A one-dimensional cluster ABC with contact forces

The real line holds one particle A of mass 1, one particle B of mass 1 and one particle C of mass 9. H = Σpᵢ²/2mᵢ + Σgᵢⱼδ(xᵢ − xⱼ) over three pairs (ħ = 1), where g(AB) = −4, g(AC) = 1 and g(BC) = −2. Is ABC stable, and where is the bottom E of its spectrum?

Decimal bounds, including those on the margin of stability, are rounded outwards (lower ones down, upper ones up). Percentages come from the printed bounds.

A pair of reduced mass μ has the cusp exp(−κ|x|), with κ = −μg: κ(AB) = 4 × 1/2 = 2, κ(AC) = −1 × 9/10 = −9/10 and κ(BC) = 2 × 9/10 = 9/5. So AB is bound at −½ × 2 × 4 = −4 and BC is bound at −½ × 9/5 × 2 = −9/5.

Hall–Post: the internal kinetic energy is the sum of the pairs' relative ones with weights (mᵢ + mⱼ)/11, and each weight divides that pair's energy. Dropping the AC repulsion leaves E ≥ −4/(2/11) − (9/5)/(10/11) = −1199/50 = −23.9800.

Barta: E is at least the least Hψ/ψ of any positive ψ. The product ψ of the three cusps cancels every δ, and decays in each gap at the rate a = Σκ of the pairs spanning it. With vᵢ = −∂ᵢ ln ψ/mᵢ, the three orderings up to reflection have
ordering | a | v | Hψ/ψ = −Σ½mv² | probability
ABC | 11/10, 9/10 | −11/10, 1/5, 1/10 | −121/200 − 1/50 − 9/200 = −67/100 | 19/29
ACB | 11/10, 19/5 | −11/10, −3/10, 19/5 | −121/200 − 81/200 − 361/50 = −823/100 | 9/58
BAC | 19/5, 9/10 | −19/5, 29/10, 1/10 | −361/50 − 841/200 − 9/200 = −1147/100 | 11/58
The least value, in BAC, proves E ≥ −1147/100 = −11.4700. The probabilities go as 1/Πa, and averaging gives E ≤ −2257/580 ≤ −3.8913.

The v need not be a gradient. Squaring ∂ᵢ + mᵢvᵢ proves E ≥ −max Σ½mv² whenever the separation speeds of two neighbours, before and after their exchange, add up to at least −2g: 8 for AB, −2 for AC and 4 for BC. The optimum rounds to this, with v reversed and negated in mirror images.
ordering | v | Σ½mv²
ABC | −3.24, −0.06, 0.37 | 5.86665
ACB | −0.48, −0.31, 3.26 | 5.86145
BAC | −2.61, 2.21, 0.04 | 5.8553
In BAC, for instance, BA has 4.82 + 3.18 = 8 with ABC and AC has −2.17 + 0.17 = −2 with BCA. Hence E ≥ −5.86665.

For an upper bound, let the rate in a gap depend freely on the two groups that it separates: a = 2.1 for A–BC, 3.3 for B–AC and 1.7 for C–AB.
ordering | probability | v | Σ½mv² | contacts Σga
ABC | 0.4648 | −2.1, 0.4, 17/90 | 2.446 | −8.4 − 3.4 = −11.8
ACB | 0.2394 | −2.1, −2/15, 3.3 | 7.730 | 2.1 − 6.6 = −4.5
BAC | 0.2958 | −3.3, 1.6, 17/90 | 6.886 | −13.2 + 1.7 = −11.5
The unrounded entries give E ≤ −4.9392, and sums of 3, 8 and 24 such functions give −5.0638, −5.1477 and −5.1651 (0.45 s).

Against E ≤ −5.1651, relative gaps are 364% for Hall–Post, 122% for Barta and 13% for the unrounded v, whose bound is −5.8607 (4 ms). Dropping the AC repulsion lowers that to −6.560. Uncertified, the optimum's multipliers (and the trial state) give probability 0.307 (0.423) to ABC, 0.382 (0.302) to BAC and 0.311 (0.275) to ACB, while ⟨δ⟩ is 1.99 (1.94) for AB, 0.30 (0.87) for AC and 2.03 (1.72) for BC.

Thresholds are −4 for C + AB, −9/5 for A + BC and 0 for B + AC. So ABC is stable, by at least 1.1651 and at most 1.8607, against C + AB.